The first gap of a non-separable two-dimensional optical lattice, without searching the zone

An atom in the infinite continuum has H = −(∂x² + ∂y²) + V, of period 2π in each coordinate, with

V = −0.6 C₁ − 0.8 C₂ − 0.2 C₃ − 0.3 C₄ − 0.4 C₅ − 0.1 C₆
C₁ = cos x
C₂ = cos y
C₃ = cos 2x
C₄ = cos x cos y
C₅ = cos 2y
C₆ = cos x cos 3y

All quantities are dimensionless, and Eₙ(k) is the nth Bloch level. Bound Δ = min E₂(k) − max E₁(k).

Bounds are rounded outwards (lower ones down, upper ones up). Percentages and bounds on Δ come from the printed numbers.

First compare with separable potentials. For factors in [−1, 1], a product falls short of 1 by at most the sum of their shortfalls, and is at most the mean of their squares. Both bounds are exact at the origin:

−1 + cos x + cos y ≤ C₄ ≤ 1/2 + (1/4) cos 2x + (1/4) cos 2y
−1 + cos x + cos 3y ≤ C₆ ≤ 1/2 + (1/4) cos 2x + (1/4) cos 6y
V ≥ V₋ = −0.2 − 0.6 cos x − 0.3 cos 2x − 0.8 cos y − 0.475 cos 2y − 0.025 cos 6y
V ≤ V₊ = 0.4 − cos x − 0.2 cos 2x − 1.1 cos y − 0.4 cos 2y − 0.1 cos 3y

Their bands are sums of one-dimensional bands, whose edges are periodic or antiperiodic levels. Leaving out the constants:

axis | V₋: band 1 starts above | V₋: band 2 starts above | V₊: band 1 ends below
x | −0.200 | 0.531 | −0.393
y | −0.358 | 0.619 | −0.531

So E₁ ≤ 0.4 − 0.393 − 0.531 = −0.524 and, exciting along x, E₂ ≥ −0.2 + 0.531 − 0.358 = −0.027. That proves Δ ≥ 0.497.

Next put walls at x, y = ±π. Every Bloch state is allowed by free (Neumann) walls, and every state within hard (Dirichlet) walls obeys any Bloch condition. So at all k, E₂ is at least the second free level N₂, and E₁ at most the first hard level D₁. The box's states separate by parity. Term by term, V ≥ v = −(0.6×1 + 0.8×1 + 0.2×1 + 0.3×1 + 0.4×1 + 0.1×1) = −2.4.

The factor cosⁿ(x/2) vanishes on the walls, and has ⟨−∂x²⟩ = n²/(8n − 4) and ⟨cos hx⟩ = n!²/[(n − h)!(n + h)!]. The product with n = 2 and 3 has kinetic energy 1/3 + 9/20, and ⟨C₁⟩ = 2/3, ⟨C₂⟩ = 3/4, ⟨C₃⟩ = 1/6, ⟨C₄⟩ = 1/2, ⟨C₅⟩ = 3/10 and ⟨C₆⟩ = 1/30. So D₁ ≤ −0.523.

N₂ is the least of the second all-even free level and the other parities' lowest ones. To see how one is bounded, take the lowest that is odd only in x.

function | kinetic energy t | mean square
f₁ = sin(x/2) | 0.25 | 1/2
f₂ = sin(x/2) cos y | 1.25 | 1/4
f₃ = sin(3x/2) | 2.25 | 1/2
f₄ = sin(3x/2) cos y | 3.25 | 1/4
f₅ = sin(x/2) cos 2y | 4.25 | 1/4
f₆ = sin(5x/2) | 6.25 | 1/2
f₇ = sin(3x/2) cos 2y | 6.25 | 1/4
f₈ = sin(5x/2) cos y | 7.25 | 1/4
f₉ = sin(x/2) cos 3y | 9.25 | 1/4
f₁₀ = sin(3x/2) cos 3y | 11.25 | 1/4
f₁₁ = sin(x/2) cos 4y | 16.25 | 1/4
f₁₂ = sin(3x/2) cos 4y | 18.25 | 1/4

C₁f₁ = −(1/2) f₁ + (1/2) f₃
C₂f₁ = f₂
C₃f₁ = −(1/2) f₃ + (1/2) f₆
C₄f₁ = −(1/2) f₂ + (1/2) f₄
C₅f₁ = f₅
C₆f₁ = −(1/2) f₉ + (1/2) f₁₀
Vf₁ = 0.3 f₁ − 0.65 f₂ − 0.2 f₃ − 0.15 f₄ − 0.4 f₅ − 0.1 f₆ + 0.05 f₉ − 0.05 f₁₀
C₁f₂ = −(1/2) f₂ + (1/2) f₄
C₂f₂ = (1/2) f₁ + (1/2) f₅
C₃f₂ = −(1/2) f₄ + (1/2) f₈
C₄f₂ = −(1/4) f₁ + (1/4) f₃ − (1/4) f₅ + (1/4) f₇
C₅f₂ = (1/2) f₂ + (1/2) f₉
C₆f₂ = −(1/4) f₅ + (1/4) f₇ − (1/4) f₁₁ + (1/4) f₁₂
Vf₂ = −0.325 f₁ + 0.1 f₂ − 0.075 f₃ − 0.2 f₄ − 0.3 f₅ − 0.1 f₇ − 0.1 f₈ − 0.2 f₉ + 0.025 f₁₁ − 0.025 f₁₂

Orthogonal to f₁ and f₂, H ≥ t + v ≥ 2.25 − 2.4 = −0.15. So E = −0.26 is a lower bound if the Schur complement of H − E on f₁ and f₂ is nonnegative. Each other function lowers that by at most the product of its couplings over t + v − E, which leaves 1/2 × [[a, b], [b, c]], with
a = 0.81 − 0.04/0.11 − 0.01125/1.11 − 0.08/2.11 − 0.01/4.11 − 0.00125/7.11 − 0.00125/9.11 ≥ 0.395
c = 0.805 − 0.005625/0.11 − 0.02/1.11 − 0.045/2.11 − 0.005/4.11 − 0.005/5.11 − 0.02/7.11 − 0.0003125/14.11 − 0.0003125/16.11 ≥ 0.709
|b| = |−0.325 − 0.015/0.11 − 0.015/1.11 − 0.06/2.11 + 0.005/7.11| ≤ 0.503
As a > 0 and ac ≥ b², this level is at least −0.26. That is no better than the −0.027 from V₋.

In large bases of sines and cosines, Ritz's method and a Schur complement, with V ≥ −2.4 on the omitted functions, give:

walls | first function | its energy | lowest level | second level
free | 1 | 0 | [−0.639, −0.638] | [0.765, 0.766]
free | sin(y/2) | 0.65 | [0.478, 0.479] | –
free | sin(x/2) | 0.55 | [0.24634, 0.24635] | –
free | sin(x/2) sin(y/2) | 1.125 | [1.089, 1.090] | –
hard | cos(x/2) cos(y/2) | −0.275 | [−0.57713, −0.57712] | –

So N₂ ≥ 0.24634, from the sin(x/2) level, D₁ ≤ −0.57712, and Δ ≥ 0.82346. Conversely, E₂ ≤ 0.24635 at k = (1/2, 0) and E₁ ≥ −0.57713 at (1/2, 1/2), so Δ ≤ 0.82348. Reflected in the walls, a box's states are Bloch states, and here the walls lose nothing within the precision. Smaller bases, with at least one function for each level, fall short of that upper bound on Δ as follows.

kinetic energy up to | free functions | N₂ ≥ | D₁ ≤ | Δ ≥ | relative shortfall | time
1 | 6 | −1.28 | −0.27 | −1.01 | 223% | 8 ms
2.5 | 13 | 0.11 | −0.53 | 0.64 | 22% | 17 ms
5 | 22 | 0.241 | −0.551 | 0.792 | 3.8% | 11 ms
10 | 39 | 0.2461 | −0.5759 | 0.8220 | 0.18% | 11 ms
20 | 71 | 0.24634 | −0.57709 | 0.82343 | 0.0061% | 13 ms

Moving one pair of walls to 0 and 2π gives N₂ ≥ −0.6 and D₁ ≤ 0.29 for x; N₂ ≥ −0.616 and D₁ ≤ 0.557 for y. Each of these fails to separate the bands.